A sum of squares for free fermions on a graph of eight sites and nine bonds

The c are fermion operators, and n = c†c. There are N particles. Enclose the lowest eigenvalue E₀ of
  (a) H = 4n₁ + 2n₄ + 2n₅ + 4n₈ − (3c†₁c₂ + 3c†₁c₃ + c†₂c₄ + c†₃c₄ + c†₄c₅ + c†₅c₆ + c†₅c₇ + 3c†₆c₈ + 3c†₇c₈ + h.c.); N = 6
  (b) H = −n₂ − n₃ − n₆ − n₇ − (c†₁c₂ + c†₁c₃ + 3c†₂c₄ + 3c†₃c₄ + 2c†₄c₅ + 3c†₅c₆ + 3c†₅c₇ + c†₆c₈ + c†₇c₈ + h.c.); N = 6

Bounds are rounded outwards (lower ones down, upper ones up). Unless stated otherwise, percentages come from the rounded numbers as printed.

(a) The aim is to write the energy as a constant plus squares A†A, whose means cannot be negative. H is unchanged by complex conjugation and the site permutations (1 8)(2 6 3 7)(4 5) and (2 3). Average the ground state over the group that these generate, and write ≃ between operators that then have equal means. Then H ≃ 8n₁ + 4n₄ − 24c†₁c₂ − 8c†₂c₄ − 2c†₄c₅. Take
  A₁ = 2c†₁ − 10c†₄ − c†₅
    A₁†A₁ = 105 − 4n₁ − 100n₄ − n₅ + (20c†₁c₄ + 2c†₁c₅ − 10c†₄c₅ + h.c.) ≃ 105 − 4n₁ − 101n₄ + 40c†₁c₄ + 4c†₁c₅ − 20c†₄c₅
  A₂ = 3c†₁ + 7c†₂ + c†₄
    A₂†A₂ = 59 − 9n₁ − 49n₂ − n₄ − (21c†₁c₂ + 3c†₁c₄ + 7c†₂c₄ + h.c.) ≃ 59 − 9n₁ − 49n₂ − n₄ − 42c†₁c₂ − 6c†₁c₄ − 14c†₂c₄
  (Σn − 6) ≃ −6 + 2n₁ + 4n₂ + 2n₄, whose mean is 0
Let W = 3A₁†A₁ + 20A₂†A₂ + 245(Σn − 6), and compare it with the energy term by term:
operator | coefficient in W | in 36H
c†₁c₂ | 20·(−42) = −840 | −864
c†₂c₄ | 20·(−14) = −280 | −288
c†₄c₅ | 3·(−20) = −60 | −72
n₁ | 3·(−4) + 20·(−9) + 245·2 = 298 | 288
n₄ | 3·(−101) + 20·(−1) + 245·2 = 167 | 144
c†₁c₄ | 3·40 + 20·(−6) = 0 | 0
c†₁c₅ | 3·4 = 12 | 0
n₂ | 20·(−49) + 245·4 = 0 | 0
1 | 3·105 + 20·59 + 245·(−6) = 25 | 0
So 36H ≃ W − 25 − 10n₁ − 23n₄ − 24c†₁c₂ − 12c†₁c₅ − 8c†₂c₄ − 12c†₄c₅. As ⟨W⟩ ≥ 0 and products of n's have means in [0, 1] and the other terms in [−½, ½], E₀ ≥ (−25 − 10 − 23 − 12 − 6 − 4 − 6)/36 = −43/18 ≥ −2.3889.

For an upper bound, take the product (unnormalized; a ket lists its sites' occupations, and its own creation operators stand in the order of those sites):
  |1110⟩ + 2|1101⟩ − 2|1011⟩ − 4|0111⟩ on sites 1, 2, 3 and 4, with ⟨c†₁c₂⟩ = ⟨c†₁c₃⟩ = 8/25, ⟨c†₂c₄⟩ = ⟨c†₃c₄⟩ = 2/25, ⟨n₁⟩ = 9/25, ⟨n₄⟩ = 24/25
  4|1110⟩ + 2|1101⟩ − 2|1011⟩ − |0111⟩ on sites 5, 6, 7 and 8, with ⟨c†₅c₆⟩ = ⟨c†₅c₇⟩ = 2/25, ⟨c†₆c₈⟩ = ⟨c†₇c₈⟩ = 8/25, ⟨n₅⟩ = 24/25, ⟨n₈⟩ = 9/25
The blocks are created one after another. Between two of them, hopping has mean 0, and densities are independent. This gives −24·(8/25) − 8·(2/25) = −208/25 from the hopping and 8·(9/25) + 4·(24/25) = 168/25 from the site terms. So ⟨H⟩ = −8/5 = −1.6.

Hence −2.3889 ≤ E₀ ≤ −1.6, a gap of 9.5% of the energy that the trial state gains by hopping (8.32). Numerically (uncertified) E₀ ≈ −1.6377, so the lower bound has 95% of the slack. Of the unrounded lower bound's slack in the ground state, in shares rounded to add up, the squares in turn hold under 1%, under 1%, and the leftover terms 99%.

(b) Average as before. Then H ≃ −4n₂ − 8c†₁c₂ − 24c†₂c₄ − 4c†₄c₅. Take
  A₁ = 3c₂ + 3c₃ − 4c₄ + 3c₅ − c₆ − c₇
    A₁†A₁ = 9n₂ + 9n₃ + 16n₄ + 9n₅ + n₆ + n₇ + (9c†₂c₃ − 12c†₂c₄ + 9c†₂c₅ − 3c†₂c₆ − 3c†₂c₇ − 12c†₃c₄ + 9c†₃c₅ − 3c†₃c₆ − 3c†₃c₇ − 12c†₄c₅ + 4c†₄c₆ + 4c†₄c₇ − 3c†₅c₆ − 3c†₅c₇ + c†₆c₇ + h.c.) ≃ 20n₂ + 25n₄ + 20c†₂c₃ − 60c†₂c₄ + 52c†₂c₅ − 24c†₂c₆ − 24c†₄c₅
  A₂ = 3c†₇ + 4c†₈
    A₂†A₂ = 25 − 9n₇ − 16n₈ − (12c†₇c₈ + h.c.) ≃ 25 − 16n₁ − 9n₂ − 24c†₁c₂
  A₃ = c†₂ − 3c†₄ − 16c†₅ − c†₆ − 22c†₇
    A₃†A₃ = 751 − n₂ − 9n₄ − 256n₅ − n₆ − 484n₇ + (3c†₂c₄ + 16c†₂c₅ + c†₂c₆ + 22c†₂c₇ − 48c†₄c₅ − 3c†₄c₆ − 66c†₄c₇ − 16c†₅c₆ − 352c†₅c₇ − 22c†₆c₇ + h.c.) ≃ 751 − 486n₂ − 265n₄ − 44c†₂c₃ − 730c†₂c₄ − 106c†₂c₅ + 46c†₂c₆ − 96c†₄c₅
  (Σn − 6) ≃ −6 + 2n₁ + 4n₂ + 2n₄, whose mean is 0
Let W = 2A₁†A₁ + 12A₂†A₂ + A₃†A₃ + 104(Σn − 6):
operator | in W | in 36H
c†₁c₂ | 12·(−24) = −288 | −288
c†₂c₄ | 2·(−60) − 730 = −850 | −864
c†₄c₅ | 2·(−24) − 96 = −144 | −144
n₂ | 2·20 + 12·(−9) − 486 + 104·4 = −138 | −144
c†₂c₃ | 2·20 − 44 = −4 | 0
c†₂c₅ | 2·52 − 106 = −2 | 0
c†₂c₆ | 2·(−24) + 46 = −2 | 0
n₄ | 2·25 − 265 + 104·2 = −7 | 0
n₁ | 12·(−16) + 104·2 = 16 | 0
1 | 12·25 + 751 + 104·(−6) = 427 | 0
So 36H ≃ W − 427 − 16n₁ − 6n₂ + 7n₄ + 4c†₂c₃ − 14c†₂c₄ + 2c†₂c₅ + 2c†₂c₆. Thus E₀ ≥ (−427 − 16 − 6 − 2 − 7 − 1 − 1)/36 = −115/9 ≥ −12.7778.

For an upper bound, take the product:
  3|1110⟩ + 2|1101⟩ − 2|1011⟩ − |0111⟩ on sites 1, 2, 3 and 4, with ⟨c†₁c₂⟩ = ⟨c†₁c₃⟩ = 1/9, ⟨c†₂c₄⟩ = ⟨c†₃c₄⟩ = 1/3, ⟨n₂⟩ = ⟨n₃⟩ = 7/9
  |1110⟩ + 2|1101⟩ − 2|1011⟩ − 3|0111⟩ on sites 5, 6, 7 and 8, with ⟨c†₅c₆⟩ = ⟨c†₅c₇⟩ = 1/3, ⟨c†₆c₈⟩ = ⟨c†₇c₈⟩ = 1/9, ⟨n₆⟩ = ⟨n₇⟩ = 7/9
This gives −8·(1/9) − 24·(1/3) = −80/9 from the hopping and −4·(7/9) = −28/9 from the site terms. So ⟨H⟩ = −12.

Hence −12.7778 ≤ E₀ ≤ −12, a gap of 8.8% of the energy that the trial state gains by hopping (8.889). Numerically E₀ ≈ −12.2731, so the lower bound has 65% of the slack. The squares hold 23%, 14%, under 1%, and the leftover terms 63%.